Casimir bounds for spins 1 and 3/2 on a gyroelongated square bipyramid

Sites 1, 3, 5, 7 have spin s = 1; sites 2, 4, 6, 8, 9, 10 have spin s = 3/2. H = Σ J Sᵢ·Sⱼ over 24 bonds:
J = 3 on 2–6, 2–9, 4–8, 4–9, 6–10, 8–10
J = 2 on 1–5, 3–7
J = 1 on 1–2, 1–4, 1–6, 1–9, 2–3, 2–7, 3–4, 3–8, 3–9, 4–5, 5–6, 5–8, 5–10, 6–7, 7–8, 7–10
Bound E₀, the lowest of its 331,776 energies, by splitting H into solvable pieces.

Bounds are rounded outwards (lower ones down, upper ones up). Gaps, the slack and its shares come from the printed numbers.

If H is a sum of pieces, E₀ is at least the sum of their lowest eigenvalues. S(A) sums the spins on the sites A, so S(A)² = Σ s(s+1) + 2Σ Sᵢ·Sⱼ. Two such spins of sizes a and b, coupled to c (written a ⊗ b → c), have S(A)·S(B) = [c(c+1) − a(a+1) − b(b+1)]/2. Images are under the 4 symmetries generated by (1 3)(2 4)(5 7)(6 8) and (1 5)(2 8)(3 7)(4 6)(9 10).

Minimizing each bond, E₀ ≥ −16×1×(3/2 + 1) − 2×2×1×(1 + 1) − 6×3×(3/2)×(3/2 + 1) = −115.5. That would need S₂·S(1,3,6,7,9) = −3×2.5 − 2×3.75 = −15, below its minimum −10.5.

A star is a site with some of its neighbours. A linear program shares the couplings among stars:
  S₁·S(2,5,6,9) ≥ −1×(11/2 + 1) = −6.5; likewise S₃·S(4,7,8,9), S₅·S(1,4,8,10) and S₇·S(2,3,6,10)
  S₂·S(3,6,9) ≥ −(3/2)×(4 + 1) = −7.5; likewise S₄·S(1,8,9), S₆·S(2,5,10) and S₈·S(4,7,10)
  0.5 S₂·S(6,9) ≥ −0.5×(3/2)×(3 + 1) = −3; likewise S₄·S(8,9), S₆·S(2,10) and S₈·S(4,10)
  1.5 S₉·S(2,4) ≥ −1.5×(3/2)×(3 + 1) = −9; likewise S₁₀·S(6,8)
Pairs in several pieces get their full J: 2×1 = 2 on 1–5; 2×1 + 2×0.5 = 3 on 2–6; 1.5 + 1 + 0.5 = 3 on 2–9 (and pairs equivalent by symmetry). So E₀ ≥ −4×6.5 − 4×7.5 − 4×3 − 2×9 = −86. No weights do better: ⟨Sᵢ·Sⱼ⟩ = −1.5 on 1–2, 1–4, 1–6, 1–9, 2–3, 2–7, 3–4, 3–8, 3–9, 4–5, 5–6, 5–8, 5–10, 6–7, 7–8, 7–10; −2 on 1–5, 3–7; −3 on 2–6, 2–9, 4–8, 4–9, 6–10, 8–10 obeys all such inequalities at this energy. But it makes S(1,4,5)² = 7.75 + 2×(−2×1.5 − 2) = −2.25, below its minimum 0.75.

Adding triangles:
  0.5 S(1,2,9)² ≥ 0; likewise S(3,4,9)², S(5,8,10)² and S(6,7,10)²
  0.5 S(1,4,5)² ≥ 0.5×(1/2)×(3/2) = 0.375; likewise S(1,5,6)², S(2,3,7)² and S(3,7,8)²
  1.5 S₂·S(6,9) ≥ −1.5×(3/2)×(3 + 1) = −9; likewise S₄·S(8,9), S₆·S(2,10) and S₈·S(4,10)
  0.5 S₉·S(2,4) ≥ −0.5×(3/2)×(3 + 1) = −3; likewise S₁₀·S(6,8)
Pairs in several pieces get their full J: 2×1 = 2 on 1–5; 2×1.5 = 3 on 2–6; 1.5 + 1 + 0.5 = 3 on 2–9 (and pairs equivalent by symmetry). Subtract the squares' s(s+1) terms, 6×2 + 6×3.75 = 34.5. So E₀ ≥ 4×0.375 − 4×9 − 2×3 − 34.5 = −75. Bicliques such as S(1,3)·S(2,4,9) gain nothing.

S(A)², S(B)² and S(A)·S(B) commute, so mixed pieces are solvable too, bonded or not:
  (29/150) S(1,5)·S(2,4,6,8,9,10) + (22/75) S(1,5)² + (1/6) S(2,4,6,8,9,10)² is least at 0 ⊗ 0 → 0: (29/150)×0 + (22/75)×0 + (1/6)×0 = 0 [2 images]
  (28/75) S(1,9)·S(2,4,5) + (29/75) S(1,9)² + (7/100) S(2,4,5)² is least at 3/2 ⊗ 4 → 5/2: (28/75)×(−15/2) + (29/75)×(15/4) + (7/100)×20 = 1/20 [4 images]
  −(1/3) S₂·S(4,5,8,10) + (1/6) S(4,5,8,10)² is least at 3/2 ⊗ 3/2 → 3: −(1/3)×(9/4) + (1/6)×(15/4) = −1/8 [4 images]
  −(1/6) S₉·S(5,6,8,10) + (1/20) S(5,6,8,10)² is least at 3/2 ⊗ 5/2 → 4: −(1/6)×(15/4) + (1/20)×(35/4) = −3/16 [4 images]
  −(2/5) S₉·S(1,5,6) + (1/6) S(1,5,6)² is least at 3/2 ⊗ 3/2 → 3: −(2/5)×(9/4) + (1/6)×(15/4) = −11/40 [4 images]
  (5/6) S₂·S(6,9) + (1/30) S(6,9)² is least at 3/2 ⊗ 3 → 3/2: (5/6)×(−6) + (1/30)×12 = −23/5 [4 images]
  (11/50) S₉·S(2,4) − (6/25) S(2,4)² is least at 3/2 ⊗ 3 → 3/2: (11/50)×(−6) − (6/25)×12 = −21/5 [2 images]
Pairs in several pieces get their full J: 28/75 + 1/3 + 29/150 + 1/10 = 1 on 1–2, 1–4; 44/75 + 2×28/75 + 2×1/3 = 2 on 1–5; 2×1/3 + 29/150 + 7/50 = 1 on 1–6; 29/150 + 7/50 − 1/3 = 0 on 1–8; 58/75 + 1/3 + 29/150 + 1/10 − 2/5 = 1 on 1–9; 28/75 + 29/150 − 1/6 − 2/5 = 0 on 1–10; 2×1/3 + 2×7/50 + 2×1/10 − 2×1/3 − 12/25 = 0 on 2–4; 2×5/6 + 4×1/3 = 3 on 2–6; 2×1/3 − 2×1/3 = 0 on 2–8; 5/6 + 2×28/75 + 3×1/3 + 11/50 + 2×1/10 = 3 on 2–9; 3×1/3 + 1/15 − 2×1/6 − 1/3 − 2/5 = 0 on 2–10; 2×1/3 − 4×1/6 = 0 on 9–10 (and pairs equivalent by symmetry). Subtract the squares' s(s+1) terms, (26/5)×2 + (167/25)×(15/4) = 709/20. So E₀ ≥ 4×1/20 − 4×1/8 − 4×3/16 − 4×11/40 − 4×23/5 − 2×21/5 − 709/20 = −322/5.

Any state's mean energy bounds E₀ from above. A collinear state with 3, 5, 6, 8, 9 down frustrates 1–2, 1–4, 2–7, 3–8, 3–9, 5–6, 5–8, 7–10 and gives −6×6.75 − 2×2 − 8×1.5 + 8×1.5 = −44.5. In a coupled state Sᵢ acts as gᵢS(A) (projection theorem), with g = 1 at first. Joining A to B adds the energy K times the product S(A)·S(B), where K = Σ J gᵢgⱼ over the bonds between them:
  Align S(2,10) to 3: g = 1/2.
  Align S(8,9) to 3: g = 1/2.
  S₃ with S₇, 1 ⊗ 1 → 0: product (0 − 2 − 2)/2 = −2, K = 2, energy −4.
  S₁ with S₅, 1 ⊗ 1 → 0: product (0 − 2 − 2)/2 = −2, K = 2, energy −4.
  S₄ with S(8,9), 3/2 ⊗ 3 → 3/2: product (3.75 − 3.75 − 12)/2 = −6, K = 2×3×(1/2) = 3, energy −18; g scales by (3.75 − 6)/3.75 = −3/5 and 8/5.
  S(2,10) with S₆, 3 ⊗ 3/2 → 3/2: product (3.75 − 12 − 3.75)/2 = −6, K = 2×3×(1/2) = 3, energy −18; g scales by (12 − 6)/3.75 = 8/5 and −3/5.
  S(2,6,10) with S(4,8,9), 3/2 ⊗ 3/2 → 0: product (0 − 3.75 − 3.75)/2 = −3.75, K = 2×3×(4/5)×(4/5) = 3.84, energy −14.4.
So E₀ ≤ −2×4 − 2×18 − 14.4 = −58.4, with S = 0.

method | certified E₀ | relative gap to −60.603
24 bonds | ≥ −115.500 | 91%
+ 230 stars | ≥ −86.000 | 42%
+ 16 triangles | ≥ −75.000 | 24%
+ 30 bicliques | ≥ −75.000 | 24%
24 pieces as above | ≥ −64.400 | 6.3%
best mixed pieces found (0.5 s) | ≥ −63.915 | 5.5%
SDP, ⟨O†O⟩ ≥ 0 for O linear in the spins (15 moments, <0.1 s) | ≥ −76.834 | 27%
SDP, O quadratic (300 moments, 0.2 s) | ≥ −61.016 | 0.68%
collinear | ≤ −44.500 | 27%
coupled | ≤ −58.400 | 3.6%
matrix-product state (80 multiplets kept, S = 0, 0.6 s) | ≤ −60.603 | 0

Uncertified ⟨Sᵢ·Sⱼ⟩, averaged over images, in the matrix-product state (coupled state in brackets): −0.11 (0.00) on 1–2, −0.01 (0.00) on 1–4, −1.98 (−2.00) on 1–5, 0.004 (0.00) on 1–6, −0.12 (0.00) on 1–9, −2.89 (−3.00) on 2–6, −2.87 (−2.70) on 2–9. The last split's slack, −60.603 + 64.4 = 3.797, divides among its pieces by how far their means in that state (from unrounded correlations) exceed their minima:
piece | mean | minimum | share with images
−(1/3) S₂·S(4,5,8,10) + (1/6) S(4,5,8,10)² | 0.18 | −0.125 | 32%
(5/6) S₂·S(6,9) + (1/30) S(6,9)² | −4.415 | −4.6 | 19%
(28/75) S(1,9)·S(2,4,5) + (29/75) S(1,9)² + 0.07 S(2,4,5)² | 0.213 | 0.05 | 17%
−(1/6) S₉·S(5,6,8,10) + 0.05 S(5,6,8,10)² | −0.084 | −0.1875 | 11%
−0.4 S₉·S(1,5,6) + (1/6) S(1,5,6)² | −0.175 | −0.275 | 11%
0.22 S₉·S(2,4) − 0.24 S(2,4)² | −4.03 | −4.2 | 9%
(29/150) S(1,5)·S(2,4,6,8,9,10) + (22/75) S(1,5)² + (1/6) S(2,4,6,8,9,10)² | 0.019 | 0 | 1%